Spin conditions in density-matrix bounds: cyclic Ge₃⁻ with Ge2–Ge3 at 3.4 Å, (5e, 5o)

The model geometry is C2v, with these bond lengths in Å: Ge1–Ge2, Ge1–Ge3 2.38; Ge2–Ge3 2.58. From there Ge2–Ge3 is set to 3.4 Å, with the other exactly given coordinates fixed. H is the Coulomb Hamiltonian of 5 electrons in the 5 natural orbitals of a ²A₁ CASSCF/def2-SVP solution, with 46 inner orbitals (19 a₁, 5 a₂, 7 b₁, 15 b₂) kept full. This finite model is defined by its integrals in double precision, and its lower bounds say nothing about the continuum.

Orbitals (C2v labels; main atomic weights):
1 (a₁): σ(Ge2–Ge3); Ge2/Ge3 4p 59%, Ge1 4p 32%
2 (b₁): π(Ge–Ge); Ge2/Ge3 4p 61%, Ge1 4p 38%
3 (a₁): mixed; Ge2/Ge3 4p 71%, Ge1 4p 21%
4 (a₂): π*(Ge2–Ge3); Ge2/Ge3 4p 97%
5 (b₂): σ*(Ge2–Ge3); Ge2/Ge3 4p 98%

The determinant Φ with occupations |22100⟩ and unpaired spins up lies at −6225.2811 hartree. E is H's lowest doublet eigenvalue, in millihartree (mEh) from there, and −E will be called the correlation energy. How much does each way of imposing the spin tighten the lower bound, and can the bounds order the doublet and the quartet of this H?

Energy bounds are rounded outwards (lower ones down, upper ones up). The gaps and percentages that follow come from the printed numbers.

⟨H⟩ is linear in the one- and two-electron density matrices (the moments), so its minimum under conditions that every state obeys is a lower bound, here certified in interval arithmetic. The minimizing moments are called the optimum. With annihilators a, occupations n = a†a and their total N, ⟨B†B⟩ ≥ 0 for any linear combination B of monomials aa (D), a†a† (Q) or a†a (G). For aaa (T1) or a†aa (T2), the three-electron terms cancel in ⟨B†B + BB†⟩ ≥ 0. T2′ is ⟨B†B + CC†⟩ ≥ 0, where C is of type a†aa and B adds single annihilators to it.

Full CI (21 ²A₁ functions) gives a state Ψ with the leading weights |22100⟩ 0.882, |20120⟩ 0.039, |11111⟩ 0.025, |02102⟩ 0.017, |12002⟩ 0.014, |21011⟩ 0.014 and occupations 1.915, 1.871, 0.970, 0.131, 0.113. Ψ proves E ≤ −46.481 and is numerically exact, so a lower bound's gap to that is its own slack. The lowest quartet (⁴B₂, led by |21110⟩ 0.908, |12101⟩ 0.040) is at most −0.942 and the lowest sextet (⁶A₁, led by |11111⟩ 1.00) is at most 75.2.

With only ⟨X(N − 5)⟩ = 0, for X = 1 or a†a, every spin is admitted. ⟨X(S_z − 1/2)⟩ = 0 admits every S ≥ 1/2. ⟨S²⟩ = 3/4 can also be put on spin-averaged moments. One can also fix ⟨S²⟩ together with any S_z of the doublet. In the top component, S_z = 1/2, which is Ψ's and has 3 ↑ and 2 ↓ electrons, ⟨S₋S₊⟩ = 3/4 − 1/2×3/2 = 0, so ⟨XS₊⟩ = 0 as well.

Lower bounds on E, with gaps over the correlation energy:
imposed | moments | DQG | DQG+T1 | DQG+T1+T2′ | seconds | ⟨S²⟩ at DQG
no spin | 64 | −51.79 (11%) | −49.62 (6.8%) | −47.823 (2.9%) | 0.02/0.03/0.08 | 0.80
S², averaged | 64 | −51.72 (11%) | −49.61 (6.7%) | −47.776 (2.8%) | 0.02/0.03/0.08 | 0.75
S_z = 1/2 alone | 141 | −49.45 (6.4%) | −48.246 (3.8%) | −47.069 (1.3%) | 0.04/0.07/0.2 | 0.78
S², S_z = 1/2, S₊ | 141 | −49.24 (5.9%) | −48.163 (3.6%) | −46.966 (1.0%) | 0.04/0.07/0.2 | 0.75

The top component closes 47% of the averaged DQG gap. In a true doublet, the projection theorem gives that component's n↑, n↓ = n/2 ± 2/3 ⟨s·S⟩ for an orbital with occupation n and spin s. At the DQG optima (uncertified):
orbital | n↑, n↓ in Ψ | top component | averaged n | averaged ⟨s·S⟩ | implied n↑, n↓
1 | 0.966, 0.949 | 0.961, 0.940 | 1.899 | 0.005 | 0.953, 0.946
2 | 0.939, 0.932 | 0.929, 0.918 | 1.834 | −0.018 | 0.905, 0.929
3 | 0.968, 0.002 | 0.962, 0.011 | 0.974 | 0.733 | 0.976, −0.002
4 | 0.063, 0.068 | 0.075, 0.078 | 0.167 | 0.013 | 0.092, 0.075
5 | 0.064, 0.049 | 0.073, 0.053 | 0.127 | 0.017 | 0.075, 0.052
No doublet has n₃↓ = −0.002.

With S_z = 1/2 alone, the DQG optimum breaks ⟨XS₊⟩ = 0 for X = a†₃↓a₃↑.
term of XS₊ | Ψ | that optimum
a†₁↑a†₃↓a₃↑a₁↓ | −0.002 | −0.005
a†₂↑a†₃↓a₃↑a₂↓ | 0.000 | −0.005
n₃↓ − n₃↑n₃↓ | 0.000 | 0.011
a†₃↓a†₄↑a₄↓a₃↑ | 0.000 | 0.010
a†₃↓a†₅↑a₅↓a₃↑ | 0.002 | 0.005
sum | 0.000 | 0.016

Even in the top component, the DQG optimum violates T1, for example on orbitals 1 [σ(Ge2–Ge3)], 2 [π(Ge–Ge)], 4 [π*(Ge2–Ge3)] and 5 [σ*(Ge2–Ge3)]. Take B₁ = a₅↑a₂↓a₁↓ and B₂ = a₄↓a₂↓a₂↑ (braces are anticommutators).
rounded mean of | Ψ | DQG
{B₁†, B₁} = n₁↓n₂↓n₅↑ + (1−n₁↓)(1−n₂↓)(1−n₅↑) = 1 − n₁↓ − n₂↓ − n₅↑ + n₁↓n₂↓ + n₁↓n₅↑ + n₂↓n₅↑ | 0.008 | 0.005
{B₂†, B₂} = n₂↑n₂↓n₄↓ + (1−n₂↑)(1−n₂↓)(1−n₄↓) | 0.002 | 0.001
{B₁†, B₂} = [n₂↓ + (1−n₂↓)]a†₁↓a†₅↑a₄↓a₂↑ = a†₁↓a†₅↑a₄↓a₂↑ | 0.004 | 0.008
In the last column the cross term's size exceeds the Cauchy–Schwarz limit √(0.005×0.001) = 0.002. For B = B₁ − B₂, ⟨B†B + BB†⟩ = 0.005 + 0.001 − 2×0.008 = −0.010, against 0.002 in Ψ. Alone, this 2×2 block gives E ≥ −49.20, closing 1.4% of the gap.

There too, the DQG optimum violates T2, for example on orbitals 1 [σ(Ge2–Ge3)], 2 [π(Ge–Ge)], 4 [π*(Ge2–Ge3)] and 5 [σ*(Ge2–Ge3)]. Take B₁ = a†₄↓a₅↑a₄↑ and B₂ = a†₁↓a₄↑a₂↑.
rounded mean of | Ψ | DQG
{B₁†, B₁} = n₄↑(1−n₄↓)n₅↑ + (1−n₄↑)n₄↓(1−n₅↑) = n₄↓ − n₄↑n₄↓ + n₄↑n₅↑ − n₄↓n₅↑ | 0.009 | 0.007
{B₂†, B₂} = (1−n₁↓)n₂↑n₄↑ + n₁↓(1−n₂↑)(1−n₄↑) | 0.002 | 0.000
{B₁†, B₂} = −[n₄↑ + (1−n₄↑)]a†₁↓a†₅↑a₄↓a₂↑ = −a†₁↓a†₅↑a₄↓a₂↑ | −0.004 | −0.008
In the last column B₂ has a mean square of about zero, which by Cauchy–Schwarz leaves no room for such a cross term. For B = B₁ + B₂, ⟨B†B + BB†⟩ = 0.007 + 0.000 − 2×0.008 = −0.009, against 0.003 in Ψ. Alone, this 2×2 block gives E ≥ −49.20, closing 1.4% of the gap.

With averaged moments, the DQG optimum violates T1, for example on orbitals 2 [π(Ge–Ge)], 4 [π*(Ge2–Ge3)] and 5 [σ*(Ge2–Ge3)]. Take B₁ = a₅↓a₄↑a₂↑ and B₂ = a₅↑a₄↑a₂↓.
rounded mean of | averaged Ψ | DQG
{B₁†, B₁} = n₂↑n₄↑n₅↓ + (1−n₂↑)(1−n₄↑)(1−n₅↓) = 1 − n₂↑ − n₄↑ − n₅↓ + n₂↑n₄↑ + n₂↑n₅↓ + n₄↑n₅↓ | 0.005 | 0.000
{B₂†, B₂} = n₂↓n₄↑n₅↑ + (1−n₂↓)(1−n₄↑)(1−n₅↑) | 0.009 | −0.001
{B₁†, B₂} = [n₄↑ + (1−n₄↑)]a†₂↑a†₅↓a₅↑a₂↓ = a†₂↑a†₅↓a₅↑a₂↓ | 0.006 | 0.012
The last column's −0.001 for B₂ is already impossible, and the cross term makes it worse. For B = B₁ − B₂, ⟨B†B + BB†⟩ = 0.000 − 0.001 − 2×0.012 = −0.025, against 0.002 in the averaged Ψ.

The quartet is bounded with averaged moments and ⟨S²⟩ = 15/4. With the top component's bounds and the two trial energies, that encloses its height above the doublet.
conditions | quartet ≥ | at least | at most
DQG | −11.58 | −11.58 − (−46.481) = 34.901 | −0.942 − (−49.24) = 48.298
DQG+T1 | −5.50 | −5.50 − (−46.481) = 40.981 | −0.942 − (−48.163) = 47.221
DQG+T1+T2′ | −5.19 | −5.19 − (−46.481) = 41.291 | −0.942 − (−46.966) = 46.024
DQG proves that the doublet is the lower of the two in these orbitals, and the last rung pins the splitting to a width of 4.733, or 10% of the trial energies' difference.